Critical couplings of the well r e^(−r) − r e^(−3r), from Birman–Schwinger traces

In the continuum in three dimensions, H = −∇² − g v(r) (ħ = 1, mass ½), with v(r) = r e^(−r) − r e^(−3r). Bound states with ℓ = 0 appear at couplings g₁ < g₂ < …. Bound the first two from the sums Tₙ = Σⱼ gⱼ⁻ⁿ, then repeat for v multiplied by e^(−r) and for v multiplied by r.

Bounds are rounded outwards (lower ones down, upper ones up). Percentages come from the printed numbers.

At zero energy the reduced radial function obeys f″ = −g v f. Starting from f(∞) = 1, it is regular when the Jost function D(g) = f(0) vanishes. In f = Σ(−g)ⁿfₙ, with f₀ = 1, each fₙ₊₁ is v fₙ integrated twice from infinity. With D = Σ(−g)ⁿdₙ:

v f₀ = r e^(−r) − r e^(−3r)
f₁ = (2 + r)e^(−r) − (2/27 + r/9)e^(−3r)
d₁ = 2 − 2/27 = 52/27 ≈ 1.925926
v f₁ = (2r + r²)e^(−2r) − (56r/27 + 10r²/9)e^(−4r) + (2r/27 + r²/9)e^(−6r)
f₂ = (7/8 + r + r²/4)e^(−2r) − (157/1728 + 43r/216 + 5r²/72)e^(−4r) + (7/5832 + r/243 + r²/324)e^(−6r)
d₂ = 7/8 − 157/1728 + 7/5832 = 36641/46656 ≈ 0.7853438
d₃ ≈ 0.1353019, d₄ ≈ 0.01279439, d₅ ≈ 0.0007632017

Decimals are shown rounded, and later steps use unrounded values. D is the determinant Π(1 − g/gⱼ) of a positive kernel, so T₁ = d₁, T₂ = d₁T₁ − 2d₂, and so on by Newton's identities:

T₂ = 2704/729 − 36641/23328 = 5543/2592 ≈ 2.1385031
T₃ = 72059/17496 − 476333/314928 + 181276037220839/446596444350000 ≈ 3.0119903
T₄ ≈ 5.8008701 − 1.6794601 + 0.26058143 − 0.051177541 ≈ 4.3308139
T₅ ≈ 6.2438974

Positivity means Tₙ^(−1/n) < g₁ < Tₙ₋₁/Tₙ. By Bonferroni's inequalities, the first zero of D cut off at order n is a lower bound for odd n and an upper one for even n. A validated node count gives 0.69329136 < g₁ < 0.69329137, and brackets give each printed bound's relative error, from the middle of that interval.

n | Tₙ^(−1/n) | Tₙ₋₁/Tₙ | zero at order n
1 | 0.519 (25%) | none | 0.519 (25%)
2 | 0.6838 (1.4%) | 0.901 (30%) | 0.747 (7.7%)
3 | 0.69243 (0.12%) | 0.710 (2.4%) | 0.6905 (0.40%)
4 | 0.693198 (0.013%) | 0.6955 (0.32%) | 0.69341 (0.017%)
5 | 0.693280 (0.0016%) | 0.69361 (0.046%) | 0.6932880 (0.00049%)

Four traces also define a 2×2 Ritz problem, (T₁ − gT₂)(T₃ − gT₄) = (T₂ − gT₃)², or g² − 10.03137g + 6.482820 = 0. Its roots G₁ ≈ 0.69431 and G₂ ≈ 9.3371 give g₁ ≤ 0.6944, 2.0 times closer than T₃/T₄, and g₂ ≤ 9.34. Taking G₂⁻⁴ ≈ 0.000132 out of T₄ raises that trace's bound from 0.6931985 to g₁ ≥ 0.6932037, which removes 5.6% of its error. Taking G₁⁻² ≈ 2.0744 out of T₂ gives g₂ ≥ 3.94, which is 14% below the node count's g₂ ≈ 4.5830.

For v multiplied by e^(−r):
v f₀ = r e^(−2r) − r e^(−4r)
f₁ = (1/4 + r/4)e^(−2r) − (1/32 + r/16)e^(−4r)
d₁ = 1/4 − 1/32 = 7/32 = 0.21875
v f₁ = (r/4 + r²/4)e^(−4r) − (9r/32 + 5r²/16)e^(−6r) + (r/32 + r²/16)e^(−8r)
f₂ = (7/512 + r/32 + r²/64)e^(−4r) − (7/1728 + 47r/3456 + 5r²/576)e^(−6r) + (7/32768 + r/1024 + r²/1024)e^(−8r)
d₂ = 7/512 − 7/1728 + 7/32768 = 8701/884736 ≈ 0.009834572
d₃ ≈ 0.0001857320, d₄ ≈ 1.921214×10⁻⁶
T₂ = 49/1024 − 8701/442368 = 12467/442368 ≈ 0.02818242
T₃ = 87269/14155776 − 60907/28311552 + 49297123/88473600000 ≈ 0.004570787
T₄ ≈ 0.0009998597 − 0.0002771620 + 0.00004062886 − 7.684858×10⁻⁶ ≈ 0.0007556417
Then g² − 90.36286g + 509.2983 = 0, so 6.03147 ≤ g₁ ≤ 6.0399 and, from T₂, 36.0 ≤ g₂ ≤ 84.4.

For v multiplied by r:
v f₀ = r²e^(−r) − r²e^(−3r)
f₁ = (6 + 4r + r²)e^(−r) − (2/27 + 4r/27 + r²/9)e^(−3r)
d₁ = 6 − 2/27 = 160/27 ≈ 5.925926
v f₁ = (6r² + 4r³ + r⁴)e^(−2r) − (164r²/27 + 112r³/27 + 10r⁴/9)e^(−4r) + (2r²/27 + 4r³/27 + r⁴/9)e^(−6r)
f₂ = (57/8 + 21r/2 + 27r²/4 + 2r³ + r⁴/4)e^(−2r) − (209/768 + 335r/432 + 799r²/864 + 43r³/108 + 5r⁴/72)e^(−4r) + (19/17496 + 7r/1458 + r²/108 + 2r³/243 + r⁴/324)e^(−6r)
d₂ = 57/8 − 209/768 + 19/17496 = 3837335/559872 ≈ 6.853951
d₃ ≈ 3.286795, d₄ ≈ 0.8581503
T₂ = 25600/729 − 3837335/279936 = 5993065/279936 ≈ 21.40870
T₃ ≈ 126.86635 − 40.61600 + 9.86038 ≈ 96.11073
T₄ ≈ 569.5451 − 146.7342 + 19.47730 − 3.432601 ≈ 438.8556
Then g² − 3.435657g + 0.7036365 = 0, so 0.218485 ≤ g₁ ≤ 0.21873 and, from T₂, 1.40 ≤ g₂ ≤ 3.22.

In these two cases node counts give g₁ ≈ 6.03212 and 0.218503, and g₂ ≈ 41.687 and 1.6146, so g₂/g₁ goes from 6.61 to 6.91 and 7.39. Bargmann's 1/T₁ now falls short of g₁ by 24% and 23%, and T₂^(−1/2) by 1.2% and 1.1%.